Do 5pσ and 5gδ cross in FN¹⁵⁺?

An electron in ℝ³ has H = −½Δ − 9/r_A − 7/r_B in atomic units, with A and B fixed R apart. In ξ = (r_A+r_B)/R and η = (r_B−r_A)/R, the level 5pσ has axial angular momentum m = 0, 3 nodes in ξ and one node in η, and 5gδ has m = 2, no node in ξ and 2 nodes in η (the names are those of the united atom). Are their energies E(R) ever equal?

Bounds are rounded outwards (lower ones down, upper ones up). The column "apart by at least" and the percentage come from the printed bounds.

5pσ starts from charge 16's 5p as −128/25 − 17.20R². 4sσ and 5pσ never cross, so at large R they end at −81/32 (n = 4 on A) and −81/50 (n = 5 on A), 5pσ with parabolic numbers n₁ = 3, n₂ = 1. There it is about −81/50 − 7/R + 35/(3R²).
5gδ starts from charge 16's 5g as −128/25 − 0.1489R². 3dδ, 4fδ and 5gδ never cross, so at large R they end at −9/2 (n = 3 on A), −49/18 (n = 3 on B) and −81/32 (n = 4 on A), 5gδ with parabolic numbers n₁ = 0, n₂ = 1. There it is about −81/32 − 7/R − 14/(3R²).
These series put 5pσ lower at small R and 5gδ lower at large R.

With E = −2p²/R², 2r_Ar_B(H−E) is the sum of X = −∂(ξ²−1)∂ + m²/(ξ²−1) + p²(ξ²−1) − 16Rξ on ξ > 1 and Y = −∂(1−η²)∂ + m²/(1−η²) + p²(1−η²) − 2Rη on |η| < 1. 5pσ pairs X's fourth eigenvalue α with Y's second β, and 5gδ the lowest with the third. As α + β grows with p and vanishes at the level, a level is above a trial energy exactly when its α + β > 0 there. On Laguerre and Legendre series, X and Y are diagonal plus a sum of squares. Dropping the squares beyond a cut gives exact floors under α and β, and zeroing the coefficients beyond it gives ceilings.
At R = 0.5 and p = 0.805, 5pσ has α ≤ −2.5 and β ≤ 2.4, so α + β ≤ −0.1; 5gδ has α ≥ −20.27 and β ≥ 20.38, so α + β ≥ 0.11. So 5pσ < −2(0.805/0.5)² < 5gδ.
At R = 0.7 and p = 1.12, 5pσ has α ≥ −2.2 and β ≥ 2.7, so α + β ≥ 0.5; 5gδ has α ≤ −21.0 and β ≤ 20.8, so α + β ≤ −0.2. So 5gδ < −2(1.12/0.7)² < 5pσ.
Hence they cross between 0.5 and 0.7. At 0.7, cuts at N Laguerre and L Legendre terms give:
N | L | 5gδ | 5pσ | apart by at least | time
5 | 4 | [−5.37, −5.18] | [−5.73, −4.97] | overlap | 10 ms
6 | 4 | [−5.37, −5.18] | [−5.04, −4.97] | 0.14 | 10 ms
7 | 6 | [−5.186, −5.185] | [−4.976, −4.975] | 0.209 | 10 ms

Bisecting [0.5, 0.7], with cuts that enclose each level to 1/30 of their difference before rounding:
R | 5pσ | 5gδ | lower | N, L (each the larger of the two levels')
0.6 | [−5.110, −5.107] | [−5.170, −5.169] | 5gδ | 7, 5
0.55 | [−5.175, −5.174] | [−5.163, −5.162] | 5pσ | 7, 5
0.58 | [−5.135, −5.133] | [−5.167, −5.166] | 5gδ | 7, 5
0.56 | [−5.1609, −5.1607] | [−5.1636, −5.1635] | 5gδ | 7, 6
0.555 | [−5.1676, −5.1674] | [−5.1629, −5.1628] | 5pσ | 7, 6
0.558 | [−5.16346, −5.16345] | [−5.16329, −5.16328] | 5pσ | 7, 7
0.559 | [−5.1622, −5.1621] | [−5.1635, −5.1634] | 5gδ | 7, 6
A crossing lies in [0.558, 0.559], a range of 0.18%. The product RE falls as R grows, by the virial theorem, so the energy there is between 0.559×(−5.1622)/0.558 ≥ −5.172 and 0.558×(−5.1634)/0.559 ≤ −5.154, using long cuts for 5pσ's floor at 0.559 and its ceiling at 0.558.

There, uncertified, 5pσ has kinetic energy 4.41, ⟨ξ⟩ = 3.41 and ⟨η⟩ = −0.23 in its eigenfunctions of X and Y, and 5gδ has 5.24, 5.05 and −0.01, so the slopes differ by 0.83/0.558 ≈ 1.5.

Since RE falls, on a stretch [x, y] the difference 5pσ − 5gδ is at least (y × 5pσ's floor at y − x × 5gδ's ceiling at x)/y:
on [1.24, 1.5], (1.24×5.2 − 1.5×4.2)/1.5 ≥ 0.0986;
on [1.08, 1.24], (1.08×5.24 − 1.24×4.37)/1.24 ≥ 0.193;
on [0.97, 1.08], (0.97×5.22 − 1.08×4.53)/1.08 ≥ 0.158;
on [0.886, 0.97], (0.886×5.21 − 0.97×4.65)/0.97 ≥ 0.108;
on [0.824, 0.886], (0.824×5.2 − 0.886×4.75)/0.886 ≥ 0.0861;
on [0.777, 0.824], (0.777×5.19 − 0.824×4.82)/0.824 ≥ 0.0739;
on [0.74, 0.777], (0.74×5.19 − 0.777×4.88)/0.777 ≥ 0.0628;
on [0.7, 0.711], (0.7×5.18 − 0.711×4.97)/0.711 ≥ 0.129.
With one more such stretch, not shown, that excludes a crossing from 0.7 to 1.5.